Positive kernels for the spin-½ chain with Ising couplings (1/3)^(r − 1) and short-range XX bonds

Each site n ∈ ℤ has a spin Sₙ of length ½ (ħ = 1), and

H = Σₙ Σᵣ J(r) SᶻₙSᶻₙ₊ᵣ + Σₙ [2 (SˣₙSˣₙ₊₁ + SʸₙSʸₙ₊₁)],

with J(r) = (1/3)^(r − 1) for every r ≥ 1. Bound the ground-state energy per site, e, with no cut-off on the range.

Bounds are rounded outwards (lower ones down, upper ones up), and each term of a lower bound, such as the self-energy, is rounded down. Gaps and percentages come from the printed numbers.

For a block of ℓ adjacent spins with total spin T, let Q(ℓ) = (Tᶻ)² ≥ 0. Summed over positions, it holds each pair at distance r < ℓ with weight 2(ℓ − r), and each (Sᶻₙ)² with weight ℓ. Since J = 1, 1/3, 1/9, 1/27, 1/81, 1/243, … is convex, the numbers a(ℓ) = [J(ℓ − 1) − 2J(ℓ) + J(ℓ + 1)]/2 are positive: a(4) = 2/81, a(5) = 2/243, a(6) = 2/729, a(7) = 2/2187, …. Per site, the sum of a(ℓ)Q(ℓ) over ℓ ≥ 4 is ½G(0) (Sᶻₙ)² + Σᵣ G(r) SᶻₙSᶻₙ₊ᵣ, where G equals J for r ≥ 3 and continues inwards along a straight line, G(2) = 5/27, G(1) = 7/27 and G(0) = 1/3. G is called a positive kernel because this operator is nonnegative. Odd blocks have half-integer spin and Q ≥ 1/4, so it is even at least (1/4)[a(5) + a(7) + …] ≥ 0.0023.

Taking that operator out of H leaves J − G = 20/27 at r = 1 and 4/27 at r = 2, the short-range terms, and the self-energy −(1/6) (Sᶻₙ)² = −1/24. Apart from that constant, this is the sum of the translates of

K = (10/27) (Sᶻ₁Sᶻ₂ + Sᶻ₂Sᶻ₃) + (4/27) Sᶻ₁Sᶻ₃ + Sˣ₁Sˣ₂ + Sʸ₁Sʸ₂ + Sˣ₂Sˣ₃ + Sʸ₂Sʸ₃,

and so at least K's lowest level per site. The sectors of K begin at −(5 + 3√163)/54 ≈ −0.8019 for total Sᶻ = ±½ (3 states) and 2/9 for ±3/2 (1). So e ≥ −0.8019 − 0.0417 + 0.0023 = −0.8413.

A matrix-product state of bond dimension 24, with blocks of over 49 spins bounded piecewise by Cauchy–Schwarz, gives e ≤ −0.745. It has ⟨Q(4)⟩ = 0.32, ⟨Q(5)⟩ = 0.35, ⟨Q(6)⟩ = 0.35, ⟨Q(7)⟩ = 0.37 and ⟨Q(12)⟩ = 0.41. Its Σ a(ℓ)[⟨Q(ℓ)⟩ − min Q(ℓ)] over 4 ≤ ℓ ≤ 49 is 0.010, which is 10% of the gap from −0.745 down to −0.8413.

Using only blocks with ℓ ≥ 6 gives G(0), …, G(4) ≈ 0.0535, 0.0453, 0.0370, 0.0288, 0.02058, so J − G ≈ 0.9547, 0.2963, 0.0823, 0.0165. Sharing each remaining term unevenly among its copies on five spins gives

K = 0.1 Sᶻ₁Sᶻ₂ + 0.37735 Sᶻ₂Sᶻ₃ + 0.37735 Sᶻ₃Sᶻ₄ + 0.1 Sᶻ₄Sᶻ₅ + 0.1 Sᶻ₁Sᶻ₃ + 0.0963 Sᶻ₂Sᶻ₄ + 0.1 Sᶻ₃Sᶻ₅ + 0.04115 Sᶻ₁Sᶻ₄ + 0.04115 Sᶻ₂Sᶻ₅ + 0.0165 Sᶻ₁Sᶻ₅ + 0.4 (Sˣ₁Sˣ₂ + Sʸ₁Sʸ₂) + 0.6 (Sˣ₂Sˣ₃ + Sʸ₂Sʸ₃) + 0.6 (Sˣ₃Sˣ₄ + Sʸ₃Sʸ₄) + 0.4 (Sˣ₄Sˣ₅ + Sʸ₄Sʸ₅).

The sectors of K begin at −0.77952 for total Sᶻ = ±½, −0.511 for ±3/2 and 0.33745 for ±5/2. So e ≥ −0.7796 − 0.0067 (self-energy) + 0.0002 (odd blocks) − 0.0001 (rounding of the couplings) = −0.7862.

Below, couplings that fit in a cluster are bounded by minimizing over density matrices with equal left and right marginals. The longer ones are each set to their least value, −0.25 J(r), or absorbed in a kernel that equals J at those distances. It is the straight line, or an optimized one that may hold any squares of weighted sums of 25 adjacent spins and reweight the odd blocks. A gap is the distance to −0.745 as a fraction of |e| ≈ 0.745.

spins | ΣJ beyond the cluster | bond by bond | gap | straight line | gap | optimized | gap | its time
3 | 0.17 | −0.87501 | 17% | −0.8413 | 13% | −0.841 | 13% | 0.1 s
4 | 0.056 | −0.863 | 16% | −0.8413 | 13% | −0.841 | 13% | 0.1 s
5 | 0.019 | −0.790 | 6.0% | −0.786 | 5.5% | −0.786 | 5.5% | 0.2 s
6 | 0.0062 | −0.788 | 5.8% | −0.786 | 5.5% | −0.786 | 5.5% | 0.2 s
7 | 0.0021 | −0.768 | 3.1% | −0.768 | 3.1% | −0.768 | 3.1% | 0.4 s
8 | 0.00069 | −0.768 | 3.1% | −0.768 | 3.1% | −0.768 | 3.1% | 2 s

Altogether −0.768 ≤ e ≤ −0.745. The lower bound comes from the table's optimized entry for seven spins, by a separate certificate that is not printed. On eight spins the treatment of the far bonds hardly matters. The kernels there, and the uncertified means of SᶻₙSᶻₙ₊ᵣ, are:

r | J | straight-line G | optimized G | mean with the optimized G | in the trial state
0 | – | 0.00290 | 0.00404 | – | –
1 | 1.0 | 0.00259 | 0.00364 | −0.121 | −0.117
2 | 0.33 | 0.00229 | 0.00331 | 0.016 | 0.014
3 | 0.11 | 0.00198 | 0.00285 | −0.025 | −0.017
4 | 0.037 | 0.00168 | 0.00235 | 0.011 | 0.007
5 | 0.012 | 0.00137 | 0.00184 | −0.025 | −0.008
6 | 0.0041 | 0.00107 | 0.00135 | 0.016 | 0.004
7 | 0.0014 | 0.00076 | 0.00092 | −0.121 | −0.005